The 2sσ level of LiH³⁺ at R = 2 bohr

An electron in ℝ³ has H = −½Δ − 3/r_A − 1/r_B in atomic units, with A and B fixed 2 apart. In ξ = (r_A+r_B)/2 and η = (r_B−r_A)/2, 2sσ has axial angular momentum m = 0, one node in ξ and no node in η. We enclose the 2sσ eigenvalue E.

Bounds are rounded outwards (lower ones down, upper ones up). Gaps and percentages come from the printed numbers, unless stated otherwise.

At R = 0 the level is the 2s state of charge 4, at −2. At large R, 2sσ becomes A's n = 2 parabolic state with n₁ = 1, n₂ = 0, at −9/8.

With E = −(1/2)p², 2r_Ar_B(H−E) splits into
X = −∂(ξ²−1)∂ + p²(ξ²−1) − 8ξ on ξ > 1 and Y = −∂(1−η²)∂ + p²(1−η²) − 4η on |η| < 1.
Let α be X's second eigenvalue, and β Y's lowest. Both grow with p, and they cancel at the p of 2sσ. So any p and λ with α ≥ λ ≥ −β prove E ≥ −(1/2)p², and the reverse inequalities prove the reverse.

For a lower bound take p = 1.72 and λ = 0.55, and put ν = 8/2p = 100/43 and x = 3.44(ξ−1). Expand in Laguerre functions, f = e^(−x/2) Σ cₖLₖ(x). X is the diagonal 6.88(k+1/2) − ν(ν−1) − 8, plus D†D with D = x d/dx + x/2 − 57/43. D†D is a sum of squares that link neighbouring k. Dropping the squares that reach k ≥ 3 can only lower X − 0.55. It leaves a diagonal tail ≥ 12.4 and this form, exact in the proof and rounded here:
−8.193c₀² − 1.313c₁² + 5.567c₂² + (1.326c₀ + c₁)² + (0.3256c₁ + 2c₂)².
Gaussian elimination, here and below on the exact form, gives the pivots −6.44 (c₀), 0.0663 (c₁), 3.17 (c₂). Each negative one counts an eigenvalue under λ, and with one negative pivot, α ≥ 0.55.

On series Σ (2l+1)uₗPₗ(η) of Legendre polynomials, Y + 0.55 has the form Σ [(2l+1)(l²+l−3.45)uₗ² + 4(l+1)(uₗ−uₗ₊₁)² + 2.9584(l+1)(l+2)(uₗ−uₗ₊₂)²/(2l+3)]. Dropping the squares that reach l ≥ 4 leaves a tail ≥ 16.55 and this symmetric 4×4 band matrix:
l | diagonal | to l+1 | to l+2 | pivot
0 | 2.522 | −4 | −1.972 | 2.52
1 | 11.20 | −8 | −3.550 | 4.86
2 | 34.72 | −12 | – | 7.68
3 | 75.40 | – | – | 20.0
With no negative pivot, β ≥ −0.55 and E ≥ −(1/2)(1.72)² ≥ −1.480.

For an upper bound keep every square, but set the coefficients with k ≥ 3 or l ≥ 4 to zero, which can only raise α and β. At p = 1.7, λ = 0.4 and ν = 40/17, X − 0.4 gives
−8.183c₀² − 1.383c₁² + 5.417c₂² + (1.353c₀ + c₁)² + (0.3529c₁ + 2c₂)² + (−0.6471c₂)²,
with pivots −6.35 (c₀), 0.0293 (c₁), −7.17 (c₂), so α < 0.4. Y + 0.4 gives Σ [(2l+1)(l²+l−3.6)uₗ² + 4(l+1)(uₗ−uₗ₊₁)² + 2.89(l+1)(l+2)(uₗ−uₗ₊₂)²/(2l+3)], which is about −3.8 at (u₀, u₁, u₂, u₃) = (17, 9, 3, 1). So β < −0.4 and E < −1.445.

Keeping N Laguerre and L Legendre terms, and tuning p, gives these bounds on E. The spreads are the distances between the two bounds on α, and on β, at the true p.
N | L | α spread | β spread | lower | upper | gap/(−E) | time
0 | 0 | – | – | −2.50 | none | – | 4 ms
3 | 2 | 0.002 | 3 | −1.90 | −1.36 | 37% | 6 ms
3 | 4 | 0.002 | 0.1 | −1.470 | −1.451 | 1.3% | 7 ms
3 | 6 | 0.002 | 0.0003 | −1.45320 | −1.45283 | 0.025% | 8 ms
4 | 8 | 0.0001 | 1×10⁻⁷ | −1.452967 | −1.452950 | 0.0012% | 7 ms
5 | 8 | 7×10⁻⁶ | 1×10⁻⁷ | −1.4529575 | −1.4529562 | 8.9×10⁻⁵% | 7 ms
6 | 8 | 7×10⁻⁷ | 1×10⁻⁷ | −1.45295677 | −1.45295663 | 9.6×10⁻⁶% | 6 ms
The first row, with no squares, solves 6p + 4/p − 16/p² = 12. With long cuts but one whole group of squares omitted, the bound is −1.74 without 4(1−η) (20% too low), −1.70 without p²(1−η²) (17% too low) and −1.66 without D†D (14% too low).

Uncertified, the eigenfunctions of X and Y for 2sσ have ⟨ξ⟩ = 1.818, ⟨ξ²⟩ = 3.842, ⟨η⟩ = 0.727 and ⟨η²⟩ = 0.599. So ⟨1/r_A⟩ = (1.818 + 0.727)/(3.842 − 0.599) = 0.785, ⟨1/r_B⟩ = (1.818 − 0.727)/(3.842 − 0.599) = 0.336. Their unrounded values give ⟨−½Δ⟩ = 1.24 and, by the virial theorem, dE/dR = 0.11.

Changing the number of ξ nodes from 1, cuts that reach a gap of 0.01% before rounding give:
level | ξ, η nodes | p | N | L | E
1sσ | 0, 0 | 3.2 | 2 | 8 | [−5.0023, −5.0020]
2sσ | 1, 0 | 1.7 | 4 | 6 | [−1.4531, −1.4529]
3sσ | 2, 0 | 1.2 | 5 | 6 | [−0.70474, −0.70470]
4sσ | 3, 0 | 0.91 | 7 | 5 | [−0.41737, −0.41735]
5sσ | 4, 0 | 0.74 | 11 | 5 | [−0.27614, −0.27613]
Written as −16/(2(n−δ)²), their midpoints have the quantum defects δ ≈ −0.265, −0.346, −0.369, −0.378 and −0.383.